Two-mode Dicke model of 2 + 4 qubits with a direct dipole coupling

Qubits with Pauli matrices X, Y, Z form groups of N = 2 and 4, and Σₛ sums over group s. They couple to two untruncated modes through q = a + a†, q′ = b + b† and yₛ = ΣₛXᵢ/√Nₛ. In units of a's quantum,
H = a†a + b†b + 0.125Σ₁Zᵢ + 0.75Σ₂Zᵢ + 0.6qy₁ + 0.3qy₂ + 0.25q′y₂ − 0.25y₂².
Enclose the ground energy E over all spin sectors, and ⟨q²⟩.

Bounds are rounded outwards (lower ones down, upper ones up), and product states' energies are rounded up. Gaps come from the printed numbers.

With |A|² = A†A, a†a = |a − a†|²/4 + q²/4 − 1/2, so the commuting coordinates x = (q, q′, y₁, y₂) have the potential xᵀKx/4, with K = [1, 0, 1.2, 0.6; 0, 1, 0, 0.5; 1.2, 0, 0, 0; 0.6, 0.5, 0, −1]. The qubits' splittings are Δ = 0.25, 1.5. If each group were an oscillator (Holstein–Primakoff), the squared frequencies would be the eigenvalues of diag(1, 1, 0.25, 1.5)(K + diag(0, 0, 0.25, 1.5)), so z⁴ − 2.8125z³ + 1.396875z² + 0.6959375z − 0.1453125 = 0 and z ≈ −0.397, 0.170, 1.13, 1.91. A negative root means that ⟨X⟩ = 0 is unstable at large N, so there is no estimate. A product state with ⟨X⟩ = 0.993, 0.695, and each mode in its best Gaussian state, gives E ≤ −4.5061. Ritz's method on 7440 permutation-symmetric states about ⟨X⟩ = 0 gives E ≤ −4.5553, a gain of C ≈ 0.0492.

From below, subtract |A|²/4 for one operator A on each mode and each qubit, as if the ground state were a Gaussian in x.
For a: A = (a − a†) + 0.95q − 0.03q′ + 1.34y₁ + 0.34y₂. Its commutator leaves (0.95 − 1)/2 = −0.025.
For b: A = (b − b†) − 0.03q + 0.97q′ + 0.14y₁ + 0.28y₂. Its commutator leaves (0.97 − 1)/2 = −0.015.
For a qubit of group 1: A = −icY + 1.46(X − y₁/√2) + (0.12q + 0.01q′ + 0.31y₁ − 0.05y₂)/√2. Its own X has the weight 1.46 + (0.31 − 1.46)/2 = 0.885, so c = 0.25/0.885 ≈ 0.282486 makes the commutator supply 0.125Z. In the sum over the group, Σ(X − y/√N)² = N − y² and its cross terms cancel, so the group costs 2(c² + 1.46²)/4 ≤ 1.1057.
For a qubit of group 2: A = −icY + 1.55(X − y₂/√4) + (0.26q + 0.22q′ − 0.45y₁ + 1.09y₂)/√4. Its own X has the weight 1.55 + (1.09 − 1.55)/4 = 1.435, so c = 1.5/1.435 ≈ 1.0453, and the cost is 4(c² + 1.55²)/4 ≤ 3.4952.
Let W's rows be the linear forms in x that end each A. What is left of K is
K + diag(0, 0, 1.46², 1.55²) − WᵀW = [0.0146, −0.0008, 0.011, 0.008; −0.0008, 0.0097, 0.0003, −0.0007; 0.011, 0.0003, 0.0178, 0.0112; 0.008, −0.0007, 0.0112, 0.0179].
That is positive semidefinite, with the nonzero pivots 0.015, 0.0097, 0.0094, 0.011, so E ≥ −0.025 − 0.015 − 1.1057 − 3.4952 = −4.6409.

With more digits, and with parts of W left out:
restriction | lower bound | gap/C | time
no x in the modes' A (adiabatic) | −5.520 | 20 | 10 ms
W diagonal | −5.722 | 24 | 10 ms
no q or q′ in the qubits' A | −4.676 | 2.5 | 10 ms
no y in the modes' A | −5.016 | 9.4 | 10 ms
no restriction | −4.6142 | 1.2 | 10 ms

Re-optimized squares give H + 0.05q² ≥ −4.3207 and H − 0.05q² ≥ −5.0631. Subtracting E ≤ −4.5553 and dividing shows 4.692 ≤ ⟨q²⟩ ≤ 10.156 in the ground state, where a's vacuum has 1.

With one thing changed, and C taken afresh in each row:
change | product state's ⟨X⟩ | its energy | oscillator estimate | E | gap/C
mode–qubit couplings × 0.25 | 0, 0 | −3.50000 | −3.59735 | [−3.56328, −3.56265] | 0.010
× 0.5 | 0.795, 0.164 | −3.5322 | unstable | [−3.6680, −3.6619] | 0.047
× 0.75 | 0.973, 0.464 | −3.842 | unstable | [−3.971, −3.936] | 0.37
× 1.5 | 0.999, 0.897 | −6.964 | unstable | [−7.043, −6.983] | 3.2
× 2 | 1, 0.959 | −10.819 | unstable | [−10.881, −10.831] | 4.2
each N × 4 | 0.994, 0.74 | −17.661 | unstable | [−17.756, −17.697] | 1.6
each N × 20 | 0.994, 0.751 | −87.864 | unstable | [−87.956, −87.897] | 1.8